Rotating before bounding: eight Pauli strings on three qubits

Each site has a spin ½ with Pauli matrices X, Y, Z, and a string is a product of these. Enclose the lowest eigenvalue E₀ of
  (a) H = −Y₂ − 3X₁X₂ − X₁Z₂ − 3X₁Z₃ + Z₁Z₃ + 3Y₁Z₃ − 3X₂Z₃ + 3X₁Z₂Z₃
  (b) H = 2Y₂ + 3X₁X₂ + 3X₁Z₂ − 3X₁Z₃ − 2Z₁Z₃ + 2Y₁Z₃ − X₂Z₃ − 2X₁Z₂Z₃
  (c) H = −2Y₂ − X₁X₂ − 2X₁Z₂ − 2X₁Z₃ − Z₁Z₃ − 2Y₁Z₃ + X₂Z₃ − X₁Z₂Z₃

Bounds, including intermediate ones, are rounded outwards (lower ones down, upper ones up). Percentages come from the rounded numbers as printed.

(a) A sum Σ aP of mutually anticommuting strings squares to Σ a², so it is at least −√(Σ a²). Splitting the terms into such groups,
  −3X₁X₂ + Z₁Z₃ + 3Y₁Z₃ + 3X₁Z₂Z₃ ≥ −√(9 + 1 + 9 + 9) = −2√7
  −X₁Z₂ − Y₂ − 3X₂Z₃ ≥ −√(1 + 1 + 9) = −√11
  −3X₁Z₃ ≥ −3
and E₀ ≥ −3 − 2√7 − √11 ≥ −11.6082.

A unitary U = exp(iθG/2) keeps the spectrum but changes this bound, so G and θ can be chosen to improve it. A string P that anticommutes with G becomes U†PU = cP + i·sPG, where c = cos θ and s = sin θ. G = Z₁ with c = 0.6, s = 0.8 sends
  −3X₁X₂ → −1.8X₁X₂ − 2.4Y₁X₂, −X₁Z₂ → −0.6X₁Z₂ − 0.8Y₁Z₂, −3X₁Z₃ → −1.8X₁Z₃ − 2.4Y₁Z₃, 3Y₁Z₃ → 1.8Y₁Z₃ − 2.4X₁Z₃, 3X₁Z₂Z₃ → 1.8X₁Z₂Z₃ + 2.4Y₁Z₂Z₃
and gives H′ = −Y₂ − 1.8X₁X₂ − 2.4Y₁X₂ − 0.6X₁Z₂ − 0.8Y₁Z₂ − 4.2X₁Z₃ − 0.6Y₁Z₃ + Z₁Z₃ − 3X₂Z₃ + 1.8X₁Z₂Z₃ + 2.4Y₁Z₂Z₃.

Grouping again,
  −1.8X₁X₂ − 0.6X₁Z₂ − 0.6Y₁Z₃ ≥ −1.99
  −2.4Y₁X₂ − 4.2X₁Z₃ + Z₁Z₃ + 2.4Y₁Z₂Z₃ ≥ −5.492
  −0.8Y₁Z₂ − Y₂ − 3X₂Z₃ + 1.8X₁Z₂Z₃ ≥ −3.726
so E₀ ≥ −11.208.

For an upper bound, use the original H and take the state (unnormalized, with Z = 1 on ↑):
  (3 + i)|↑↑↓⟩ − 6|↑↓↓⟩ + (−3 + i)|↓↑↓⟩ + (5 − 2i)|↓↓↓⟩ on sites 1, 2 and 3, with ⟨Y₂⟩ = 14/85, ⟨X₁X₂⟩ = 62/85, ⟨X₁Z₂⟩ = 44/85, ⟨X₁Z₃⟩ = 76/85, ⟨Y₁Z₃⟩ = −36/85, ⟨Z₁Z₃⟩ = −7/85, ⟨X₂Z₃⟩ = 14/17, ⟨X₁Z₂Z₃⟩ = −44/85
This gives ⟨H⟩ = −14/85 − 3·(62/85) − 44/85 − 3·(76/85) − 7/85 + 3·(−36/85) − 3·(14/17) + 3·(−44/85) = −929/85 ≤ −10.9294.

Hence −11.208 ≤ E₀ ≤ −10.9294, a gap of 2.5% of the trial energy's depth below the spectrum's mean (at 0). Numerically (uncertified) E₀ ≈ −10.9523, so the lower bound has 92% of the slack.

(b) Grouping the terms,
  3X₁X₂ + 3X₁Z₂ + 2Y₂ ≥ −√(9 + 9 + 4) = −√22
  −3X₁Z₃ − 2Z₁Z₃ + 2Y₁Z₃ ≥ −√(9 + 4 + 4) = −√17
  −X₂Z₃ − 2X₁Z₂Z₃ ≥ −√(1 + 4) = −√5
and E₀ ≥ −√5 − √17 − √22 ≥ −11.0496.

G = X₁Z₂ with c = 0.6, s = 0.8 sends
  2Y₂ → 1.2Y₂ − 1.6X₁X₂, 3X₁X₂ → 1.8X₁X₂ + 2.4Y₂, −2Z₁Z₃ → −1.2Z₁Z₃ + 1.6Y₁Z₂Z₃, 2Y₁Z₃ → 1.2Y₁Z₃ + 1.6Z₁Z₂Z₃, −X₂Z₃ → −0.6X₂Z₃ − 0.8X₁Y₂Z₃
and gives H′ = 3.6Y₂ + 0.2X₁X₂ + 3X₁Z₂ − 3X₁Z₃ − 1.2Z₁Z₃ + 1.6Y₁Z₂Z₃ + 1.2Y₁Z₃ + 1.6Z₁Z₂Z₃ − 0.6X₂Z₃ − 0.8X₁Y₂Z₃ − 2X₁Z₂Z₃.
G = Y₁ with c = 0.6, s = −0.8 sends
  0.2X₁X₂ → 0.12X₁X₂ + 0.16Z₁X₂, 3X₁Z₂ → 1.8X₁Z₂ + 2.4Z₁Z₂, −3X₁Z₃ → −1.8X₁Z₃ − 2.4Z₁Z₃, −1.2Z₁Z₃ → −0.72Z₁Z₃ + 0.96X₁Z₃, 1.6Z₁Z₂Z₃ → 0.96Z₁Z₂Z₃ − 1.28X₁Z₂Z₃, −0.8X₁Y₂Z₃ → −0.48X₁Y₂Z₃ − 0.64Z₁Y₂Z₃, −2X₁Z₂Z₃ → −1.2X₁Z₂Z₃ − 1.6Z₁Z₂Z₃
and gives H″ = 3.6Y₂ + 0.12X₁X₂ + 0.16Z₁X₂ + 1.8X₁Z₂ + 2.4Z₁Z₂ − 0.84X₁Z₃ − 3.12Z₁Z₃ + 1.6Y₁Z₂Z₃ + 1.2Y₁Z₃ − 0.64Z₁Z₂Z₃ − 2.48X₁Z₂Z₃ − 0.6X₂Z₃ − 0.48X₁Y₂Z₃ − 0.64Z₁Y₂Z₃.

Grouping again,
  0.12X₁X₂ + 1.8X₁Z₂ − 3.12Z₁Z₃ + 1.2Y₁Z₃ − 0.48X₁Y₂Z₃ ≥ −3.829
  0.16Z₁X₂ − 0.84X₁Z₃ − 0.64Z₁Z₂Z₃ − 0.64Z₁Y₂Z₃ ≥ −1.246
  2.4Z₁Z₂ + 3.6Y₂ − 0.6X₂Z₃ − 2.48X₁Z₂Z₃ + 1.6Y₁Z₂Z₃ ≥ −5.272
so E₀ ≥ −10.347.

For an upper bound, use the original H and take the state:
  (5 + i)|↑↑↓⟩ + (2 − i)|↑↓↓⟩ − 7|↓↑↓⟩ + 2i|↓↓↓⟩ on sites 1, 2 and 3, with ⟨Y₂⟩ = −1/2, ⟨X₁X₂⟩ = −2/7, ⟨X₁Z₂⟩ = −11/14, ⟨X₁Z₃⟩ = 37/42, ⟨Y₁Z₃⟩ = −11/42, ⟨Z₁Z₃⟩ = 11/42, ⟨X₂Z₃⟩ = −3/14, ⟨X₁Z₂Z₃⟩ = 11/14
This gives ⟨H⟩ = 2·(−1/2) + 3·(−2/7) + 3·(−11/14) − 3·(37/42) − 2·(11/42) + 2·(−11/42) + 3/14 − 2·(11/14) = −389/42 ≤ −9.2619.

Hence −10.347 ≤ E₀ ≤ −9.2619, a gap of 12% of the trial energy's depth below the spectrum's mean (at 0). Numerically E₀ ≈ −9.3006, so the lower bound has 96% of the slack.

(c) Grouping the terms,
  −X₁X₂ − 2X₁Z₂ − 2Y₂ ≥ −√(1 + 4 + 4) = −3
  −2X₁Z₃ − Z₁Z₃ − 2Y₁Z₃ ≥ −√(4 + 1 + 4) = −3
  X₂Z₃ − X₁Z₂Z₃ ≥ −√(1 + 1) = −√2
and E₀ ≥ −6 − √2 ≥ −7.4143.

G = Z₁ with c = 0.6, s = −0.8 sends
  −X₁X₂ → −0.6X₁X₂ + 0.8Y₁X₂, −2X₁Z₂ → −1.2X₁Z₂ + 1.6Y₁Z₂, −2X₁Z₃ → −1.2X₁Z₃ + 1.6Y₁Z₃, −2Y₁Z₃ → −1.2Y₁Z₃ − 1.6X₁Z₃, −X₁Z₂Z₃ → −0.6X₁Z₂Z₃ + 0.8Y₁Z₂Z₃
and gives H′ = −2Y₂ − 0.6X₁X₂ + 0.8Y₁X₂ − 1.2X₁Z₂ + 1.6Y₁Z₂ − 2.8X₁Z₃ + 0.4Y₁Z₃ − Z₁Z₃ + X₂Z₃ − 0.6X₁Z₂Z₃ + 0.8Y₁Z₂Z₃.

Grouping again,
  −0.6X₁X₂ + 0.4Y₁Z₃ − 0.6X₁Z₂Z₃ ≥ −0.939
  0.8Y₁X₂ + 1.6Y₁Z₂ − 2.8X₁Z₃ − Z₁Z₃ ≥ −3.47
  −1.2X₁Z₂ − 2Y₂ + X₂Z₃ + 0.8Y₁Z₂Z₃ ≥ −2.661
so E₀ ≥ −7.07.

For an upper bound, use the original H and take the state:
  7|↑↑↑⟩ + 4i|↑↓↑⟩ + (5 + 3i)|↓↑↑⟩ + (−2 + i)|↓↓↑⟩ on sites 1, 2 and 3, with ⟨Y₂⟩ = ⟨X₁Z₃⟩ = 3/4, ⟨X₁X₂⟩ = −1/26, ⟨X₁Z₂⟩ = ⟨X₁Z₂Z₃⟩ = 31/52, ⟨Y₁Z₃⟩ = 29/52, ⟨Z₁Z₃⟩ = 1/4, ⟨X₂Z₃⟩ = −7/52
This gives ⟨H⟩ = −2·(3/4) + 1/26 − 2·(31/52) − 2·(3/4) − 1/4 − 2·(29/52) − 7/52 − 31/52 = −25/4 = −6.25.

Hence −7.07 ≤ E₀ ≤ −6.25, a gap of 13% of the trial energy's depth below the spectrum's mean (at 0). Numerically E₀ ≈ −6.2927, so the lower bound has 95% of the slack.